The Hartree–Fock weight in fluorosilane, from energy moments

Fluorosilane, H₃SiF, has Si–F in that order along the threefold axis z, and one H in the yz plane. It has Si–H = 1.49 Å, Si–F = 1.63 Å and ∠HSiF = 109°. Ĥ is the Coulomb Hamiltonian of 14 electrons (12 more are frozen) in 9 orbitals: 5a₁² 6a₁² 2e⁴ 7a₁² 3e⁴ of Hartree–Fock (RHF) in cc-pVDZ, and the lowest 2 of the 4 virtual combinations closest to the STO-3G space. Its rounded integrals define a finite-basis problem, not the continuum one. Energies are in mEh, with totals counted from E(RHF) = −390.162 Eh. The Fock levels are 5a₁ −1577 (90% on F), 6a₁ −769 (43% on F), 2e −655 (89% on F), 7a₁ −632 (44% on F), 3e −490 (64% on H), 8a₁ 379 (66% on Si) and 9a₁ 433 (61% on Si). Percentages are uncertified weights of orbitals on sets of like atoms and, below, of vectors in excitations i → a of the RHF determinant (only the largest are listed).

ψ is the lowest of 302 ¹A′ states (in Cs), with energy E₀. Bound w = |⟨Φ|ψ⟩|², for the RHF determinant Φ, from its Lanczos coefficients a_k (diagonal) and b_k, which encode its energy moments, and a sharp floor under the second level. Bounds are rounded outwards. Widths are taken from the printed bounds; other table entries, intermediate steps and diagnostics use unrounded values.

As exceptions, (V/D)², the share of the variance and the share of the slack come from the printed numbers.

The second ¹A′ level (55% 3e → 8a₁), rounded down, is β = 514. A verified Cholesky factorization of Ĥ − β plus a rank-one term proves that only ψ lies below it (this step needs the whole matrix, and is not timed below). So w is Φ's whole weight below 514. These are the heaviest excitations in ψ, each with the norm V and mean energy D of its part of ĤΦ, and the first-order weight (V/D)² (all uncertified):
excitation | coupling V | energy D | (V/D)² | weight in ψ
3e² → 9a₁² | 59 | 1372 | 0.0018 | 0.0015
7a₁² → 8a₁² | 59 | 1436 | 0.0017 | 0.0015
3e² → 8a₁ 9a₁ | 42 | 1285 | 0.0011 | 0.0011
6a₁² → 8a₁² | 61 | 1650 | 0.0014 | 0.0011
7a₁² → 9a₁² | 45 | 1753 | 0.00066 | 0.00072

Their V² make up 47% of the variance, b₁² = 175.60². With a₁ = 0, Cantelli's inequality gives w ≥ 514²/(514² + 175.60²) ≈ 0.895. Next, a₂ = 1962.11, so the Ritz values are 981.055 ∓ √(981.055² + 175.60²) = −15.59 and 1977.70. As E₀ is below the first, averaging (Ĥ − 1977.70)² in Φ gives w ≤ (175.60² + 1977.70²)/1993.29² ≈ 0.993 (Gauss). For the other side, the pivots of the Lanczos matrix minus β start from d₁ = −514, with d₂ = 1962.11 − 514 + 175.60²/514 = 1508.1. Closing the chain with a* = β + b₂²/d₂ = 514 + 676.65²/1508.1 = 817.6 makes β an eigenvalue, with the levels −21.4, 514 and 2287.1 (Gauss–Radau) and the lowest eigenvector (1, −0.1221, 0.0985). No spectrum with these moments has less weight below β (Chebyshev–Markov–Stieltjes), so w ≥ 1/(1 + 0.1221² + 0.0985²) ≈ 0.975.

Repeating this for 8 steps (0.7 ms to find a_k and b_k), the lowest levels also enclose E₀ (Lehmann, Ritz). The last column uses the uncertified w = 0.98948:
k | a_k | b_k | d_k | a* | E₀ ≥ | E₀ ≤ | w ≥ | w ≤ | width/(1 − w)
1 | 0 | 176 | −514 | 454 | −60.0 | 0 | 0.895 | 1 | 10
2 | 1962 | 677 | 1508 | 818 | −21.5 | −15.5 | 0.975 | 0.993 | 1.7
3 | 2746 | 797 | 1929 | 843 | −17.59 | −17.00 | 0.9880 | 0.9902 | 0.21
4 | 2490 | 1475 | 1647 | 1835 | −17.33 | −17.15 | 0.98903 | 0.98980 | 0.073
5 | 3359 | 1252 | 1524 | 1542 | −17.267 | −17.222 | 0.98932 | 0.98958 | 0.025
6 | 3142 | 1247 | 1600 | 1485 | −17.250 | −17.238 | 0.989426 | 0.989503 | 0.0073
7 | 4883 | 2566 | 3398 | 2452 | −17.2446 | −17.2406 | 0.989461 | 0.989490 | 0.0028
8 | 4498 | 1711 | 2045 | 1945 | −17.2432 | −17.2419 | 0.989471 | 0.989482 | 0.0010

At k = 3, 67% of the slack is in the lower bound, whose spectrum puts 0.0033 at 514. The true second level has no weight, and the heaviest excited levels have 0.0021 at 1613 (52% 7a₁² → 9a₁²), 0.0030 at 1671 (34% 6a₁ 7a₁ → 8a₁²) and 0.00060 at 1816 (18% 2e 7a₁ 3e → 8a₁² 9a₁), uncertified. Lowering β to 248 or 89 would leave w ≥ 0.9836 or 0.957. Knowing E₀ = −17.24 would give Eckart's w ≥ 514/531.24 ≈ 0.967, and Gordon's w ≤ 1/(1 + (17.24/175.60)²) ≈ 0.991, and then [0.9874, 0.9897] at k = 2, [0.98927, 0.98954] at k = 3 and [0.989411, 0.989491] at k = 4.

Varying Si–F, with new orbitals each time:
Si–F | b₁ | a₂ | b₂ | β | w ≥ (Cantelli) | w at k = 2 | w later | heaviest excitation
1.63 Å | 176 | 1962 | 677 | 514 | 0.895 | [0.975, 0.993] | [0.9880, 0.9902] at k = 3 | 0.15% 3e² → 9a₁²
1.90 Å | 177 | 1631 | 606 | 353 | 0.798 | [0.953, 0.989] | [0.9812, 0.9844] at k = 4 | 0.68% 7a₁² → 8a₁²
2.20 Å | 174 | 1409 | 606 | 219 | 0.611 | [0.893, 0.986] | [0.9689, 0.9718] at k = 6 | 1.6% 7a₁² → 8a₁²
2.60 Å | 168 | 1277 | 621 | 116 | 0.322 | [0.735, 0.984] | [0.9425, 0.9462] at k = 8 | 2.9% 7a₁² → 8a₁²

So w falls at each step from 1.63 Å to 2.60 Å.